A band-filling lower bound for the Hubbard model on the square-hexagon-dodecagon lattice at n = 1/3

Spin-½ electrons move on an infinite two-dimensional lattice with sites A, B, C, D, E, F, G, L, M, O, Q and R in each cell. Each cell's bonds, with the far end's cell offset in brackets, are of three types:
  α: A–B, C–D, E–F, G–L, M–O, Q–R
  β: A–R, B–C, D–E, F–G, L–M, O–Q
  γ: A–F(1,0), R–G(1,0), B–M(0,1), C–L(0,1), O–E(1,−1), Q–D(1,−1)
Each site has three bonds.

  H = −Σ_bonds t T_ij + Σ_sites U d_i,

with T_ij = Σ_σ (c†_iσ c_jσ + h.c.), n_i = n_i↑ + n_i↓ and d_i = n_i↑ n_i↓. Here t = 1 and U = 1. There are n = 1/3 electrons per site, or 4 per cell, and e is the ground-state energy per site. How well does Pauli's principle for the Hubbard operators bound e?

Bounds are rounded outwards (lower ones down, upper ones up). Gaps come from the printed numbers.

All sites are equivalent, so a ground state averaged over lattice symmetries and spin rotations has ⟨n_iσ⟩ = 1/6. Split c_σ into ξ_σ = c_σ(1 − n_−σ) and η_σ = c_σ n_−σ. Their mean anticommutators are 5/6 and 1/6, with no cross term. On a site Σ_σ η†η = 2d and ξ†η = 0, so for any μ and λ, H − μN is a quadratic form in (ξ, η). Each level ε of the hopping matrix gives it the block [[ε − μ, ε − λ], [ε − λ, ε − μ + 0.5]]. Since 0 ≤ A†A ≤ {A, A†} for any sum A of these operators, the matching block of occupations lies between 0 and diag(5/6, 1/6). Its least energy f is the sum of the negative eigenvalues of that diagonal matrix times the form's block. They solve E² − τE + D = 0, with τ the product's trace and D its determinant. With both spins,
  e ≥ (1/3)μ + 2 avg f(ε),
where avg is the mean over the levels.

At wave vector k the levels solve ε¹² − 18ε¹⁰ + 111ε⁸ − (280 + 12 cos k₁ + 12 cos k₂ + 12 cos(k₁ − k₂))ε⁶ + (267 + 60 cos k₁ + 60 cos k₂ + 60 cos(k₁ − k₂))ε⁴ − (102 + 60 cos k₁ + 60 cos k₂ + 8 cos(k₁ + k₂) + 60 cos(k₁ − k₂) + 8 cos(2k₁ − k₂) + 8 cos(k₁ − 2k₂))ε² + 15 + 16 cos k₁ + 16 cos k₂ + 2 cos 2k₁ + 4 cos(k₁ + k₂) + 16 cos(k₁ − k₂) + 2 cos 2k₂ + 4 cos(2k₁ − k₂) + 4 cos(k₁ − 2k₂) + 2 cos(2k₁ − 2k₂) = 0. Let w sum the products of t over the walks of j steps from A to each site. By j:
    1: 1 on B, R, F(1,0). Σw² = 3.
    2: 3 on A; 2 on G(1,0); 1 on C, Q, M(0,1), E(1,0). Σw² = 17.
    3: 6 on R, F(1,0); 5 on B; 2 on L(0,1), O(0,1), L(1,0); 1 on D, O, D(1,−1), D(1,0). Σw² = 113.
    4: 17 on A; 14 on G(1,0); 9 on M(0,1), E(1,0); 8 on C, Q; 3 on Q(0,1), C(1,−1); 2 on G(0,1), E(1,−1), M(1,0); 1 on Q(−1,1), E, M, C(1,0). Σw² = 809.
    5: 40 on F(1,0); 39 on R; 34 on B; 21 on O(0,1); 19 on L(0,1), L(1,0); 13 on D(1,−1), D(1,0); 11 on O; 10 on D; 5 on B(1,−1); 3 on R(−1,1), R(0,1); 2 on O(−1,1), F(0,1), F(1,−1), O(1,0); 1 on B(0,−1), F, L, B(1,0), L(1,1). Σw² = 6063.
    6: 113 on A; 98 on G(1,0); 74 on M(0,1), E(1,0); 63 on C, Q; 37 on Q(0,1), C(1,−1); 26 on E(1,−1), M(1,0); 24 on G(0,1); 15 on Q(−1,1), C(1,0); 13 on E, M; 5 on A(−1,1), A(1,−1); 4 on G(1,1); 3 on A(0,−1), A(0,1); 2 on 8 sites; 1 on A(−1,0), A(1,0). Σw² = 46835.
The moment M_j = avg ε^j is (−1)^j w at the start, and M_2j = Σw². So M_2 = 3, M_4 = 17, M_6 = 113 and M_8 = 809, and odd ones vanish.

A site's |t| add up to 3, so x = ε/3 lies in [−1, 1], and any polynomial p(x) ≤ f there gives a bound. It suffices that p ≤ 0, p ≤ τ and p² − τp + D ≥ 0, which exact root isolation confirms. The mean of x^j is M_j/3^j.
  μ = −3, λ = −3: τ = ε + 37/12, D = (5/72)ε + 5/24, p = −0.001, and −1 + 2(−0.001) gives e ≥ −1.0020.
  μ = −1.9, λ = −2.1: τ = ε + 119/60, D = (1/72)ε + 1/48, p = −0.529x⁴ + 0.588x³ − 0.028x² − 0.075x − 0.009, and −19/30 + 2(−0.009 − 0.028 × 1/3 − 0.529 × 17/81) gives e ≥ −0.8921.
  μ = −2.1, λ = −2.3: τ = ε + 131/60, D = (1/72)ε + 17/720, p = −0.338x⁶ + 0.597x⁵ − 0.202x⁴ − 0.114x³ + 0.05x² + 0.005x − 0.004, and −0.7 + 2(−0.004 + 0.05 × 1/3 − 0.202 × 17/81 − 0.338 × 113/729) gives e ≥ −0.8643.
For the last, with each entry rounded from its exact value:
ε | τ | D | roots | f | p
−3 | −0.817 | −0.018 | −0.838, 0.022 | −0.838 | −0.982
−2.25 | −0.067 | −0.008 | −0.127, 0.060 | −0.127 | −0.197
−1.5 | 0.683 | 0.003 | 0.004, 0.679 | 0 | −0.016
−0.75 | 1.433 | 0.013 | 0.009, 1.424 | 0 | −0.002
0 | 2.183 | 0.024 | 0.011, 2.172 | 0 | −0.004
0.75 | 2.933 | 0.034 | 0.012, 2.922 | 0 | −0.002
1.5 | 3.683 | 0.044 | 0.012, 3.671 | 0 | −0.003
2.25 | 4.433 | 0.055 | 0.012, 4.421 | 0 | −0.003
3 | 5.183 | 0.065 | 0.013, 5.171 | 0 | −0.006

Upper bounds come from trial states. Uncorrelated sites, filled at random so as to minimize just the on-site terms, have energy 0. A Hartree–Fock state with no appreciable local spins and about equal densities on all sites gives e ≤ −0.8135. Separate strips holding 17/18 of the bonds, in matrix-product states of bond dimension 50, give e ≤ −0.7794. A gap is the distance from a lower bound to −0.8135, relative to the energy 0.8135 gained over the uncorrelated sites.

Higher degrees use longer walks:
highest degree allowed | μ | λ | lower bound | gap | seconds
2 | −3 | −3 | −1.0020 | 23% | 0.1
4 | −1.9 | −2.1 | −0.8921 | 9.7% | 0.1
6 | −2.1 | −2.3 | −0.8643 | 6.2% | 0.1
8 | −1.96 | −2.18 | −0.8514 | 4.7% | 0.1
12 | −1.99 | −2.19 | −0.8393 | 3.2% | 0.2
16 | −2 | −2.19 | −0.8340 | 2.5% | 0.3
24 | −1.99 | −2.16 | −0.8309 | 2.1% | 0.7

Bounding the two parts of H separately gives −0.8458 for the free band (at degree 24) and 0 for the on-site term, a gap of 4.0%. With λ = μ, so that no multiple of ξ†η = 0 is added to H − μ Σ c†c, degree 24 gives −0.8419 in place of −0.8309.

Anderson's bound instead spreads one cell of H − μN over equivalent terms of an operator h on the sites A00 B00 C00 L01 M01 O01, numbered from 1, and takes its lowest level over all particle numbers. Sites are named by position, so B10 is site B of cell (1,0). The best weights, at μ = −2.08, round to
  h = −6(T_12 + T_56)/2 − 6(T_23 + T_45)/2 − 5.15 T_25 − 0.85 T_34 + 1.38(d_1 + d_6)/2 + 8.3(d_2 + d_5)/2 + 2.32(d_3 + d_4)/2 + 2.71(n_1 + n_6)/2 + 17.97(n_2 + n_5)/2 + 4.28(n_3 + n_4)/2.
With 0, 1, 2, … electrons the lowest levels are about 0.00, −1.85, −3.386, −2.77, −1.92, −0.25, 1.60, 4.70, 8.20, 16.05, 24.75, 42.53, 61.92. The proved minimum gives e ≥ [−3.3863 − 2.08 × 4]/12 ≥ −0.9756.
Below, U varies, and new upper bounds are from mean-field states.
U | separate parts | degree 24 | cluster | upper bound
0.25 | −0.8458 | −0.8400 | −0.9933 | −0.8344
0.5 | −0.8458 | −0.8361 | −0.9870 | −0.8274
1 | −0.8458 | −0.8309 | −0.9756 | −0.8135
2 | −0.8458 | −0.8262 | −0.9565 | −0.7857
4 | −0.8458 | −0.8228 | −0.9292 | −0.7306
The cluster never beats the degree-24 bound here.

Result: −0.8309 ≤ e ≤ −0.8135, a gap of 2.1%. The lower bound comes from band filling at degree 24, by a separate certificate that is not shown.